Random isotopes in a harmonic triangular lattice: the zero-point energy

Atoms of mass 1 (A) and 1/2 (B) on an infinite triangular lattice whose B atoms form a kagome net, with A atoms in its hexagons move in two dimensions. A spring along the unit vector d costs ½K(d·(x_i − x_j))², with K = 1 to first neighbours (3 springs per atom). Independently, with probability 1/5, each A atom has its mass multiplied by 1/9.
Bound the quantum ground-state energy per atom, e, with ħ = 1.

Bounds and ranges, including those in percent, are rounded outwards (lower ends down, upper ends up). Gaps and other percentages come from the printed bounds.

Let ξ = 1 or 9 be the factor on an A atom's inverse mass, so that ξ_k = ⟨ξᵏ⟩ = 2.6, 17, 146.6, 1313. With D the force-constant matrix in mass-weighted coordinates, e = ½ tr √D per atom. This is 2.150988 to 2.151322 if every ξ = 1, and 2.982973 to 2.983596 if every ξ = 9. It is jointly concave in the ξ's and, as a trace norm, jointly convex in their square roots. By Jensen's inequality, the uniform crystal with ξ = 2.6 gives e ≤ 2.40089, and that with ξ = 1.96 = ⟨√ξ⟩² gives e ≥ 2.31316. With Φ the force constants, D has the spectrum of D′ = √Φ M⁻¹ √Φ, which is linear in the ξ's. Raising one ξ lowers D′^(−1/2), and with it the slope of e in any other, so e is also concave in the probability. Two pure domains thus give e ≥ 4/5 × 2.150988 + 1/5 × 2.982973 ≥ 2.31738.

At most μ₀ = 2 modes per atom can have ω > 0. The moments μ_k = tr Dᵏ per atom are sums over closed walks on the atoms. Staying has the matrix weight Σ K ddᵀ/m, and stepping along a spring −K ddᵀ/m. Using one A atom j times brings a factor ξ_j:
μ₁ = 9 + (3/2)ξ₁ = 12.9
μ₂ = 66 + 6ξ₁ + (9/2)ξ₂ = 158.1
μ₃ = 543 + (117/2)ξ₁ + 27ξ₂ + (27/2)ξ₃ = 3133.2
μ₄ = 4800 + 564ξ₁ + 270ξ₂ + 12ξ₁² + 108ξ₃ + (81/2)ξ₄ = 79946.82

Now 2e sums ω over the modes, and μ_k sums ω²ᵏ. By Hölder's inequality, e ≤ ½√(μ₀μ₁) ≤ 2.5397 and e ≥ ½√(μ₁³/μ₂) ≥ 1.8424. Polynomials that are nonnegative for ω ≥ 0 and have no odd power beyond ω, summed over the modes, do better:
(ω − 2)²(ω − 5)²(ω² + 14ω + 59) = ω⁶ − 68ω⁴ + 2211ω² − 6860ω + 5900 ≥ 0, so 13720e ≤ 5900μ₀ + 2211μ₁ − 68μ₂ + μ₃, or e ≤ 2.3837.
ω(ω − 3)²(ω − 5)²(79ω³ + 1264ω² + 7201ω + 15360) = 79ω⁸ − 5597ω⁶ + 145549ω⁴ − 2066175ω² + 3456000ω ≥ 0, so 6912000e ≥ 2066175μ₁ − 145549μ₂ + 5597μ₃ − 79μ₄, or e ≥ 2.1503.

Such polynomials with n double roots need the moments up to μ_2n, and the best roots are Gauss nodes. The moments are exact, from an expansion in the fluctuations of ξ with the listed number of terms.
n | μ_2n/μ_(2n−1) | terms | e ≥ | e ≤ | gap/upper bound | seconds from n − 1 to n
2 | 25.5 | 792 | 2.184 | 2.383 | 8.4% | 0.003
3 | 29.0 | 2592 | 2.275 | 2.335 | 2.6% | 0.006
4 | 29.4 | 7650 | 2.289 | 2.327 | 1.6% | 0.01
5 | 29.5 | 21234 | 2.3031 | 2.3231 | 0.86% | 0.04
6 | 29.5 | 56094 | 2.3086 | 2.3206 | 0.52% | 0.1
8 | 29.5 | 374442 | 2.3135 | 2.3192 | 0.25% | 1
10 | 29.6 | 2377812 | 2.31528 | 2.31857 | 0.14% | 11
The moments haven't caught up with the lower bound from uniform crystals, and 2.31738 ≤ e ≤ 2.31857.

The random mixture lies at most 0.052% above two pure domains. At other probabilities, with n = 9 or the domains for the lower bound:
probability | μ₁ | μ₂ | e ≥ | e ≤ | excess over domains
0.1 | 11.7 | 117.3 | 2.23418 (domains) | 2.23545 | at most 0.057%
0.25 | 13.5 | 178.5 | 2.35898 (domains) | 2.36036 | at most 0.059%
0.5 | 16.5 | 280.5 | 2.56698 (domains) | 2.56850 | at most 0.060%
0.75 | 19.5 | 382.5 | 2.77497 (domains) | 2.77645 | at most 0.054%
0.9 | 21.3 | 443.7 | 2.89977 (domains) | 2.90117 | at most 0.049%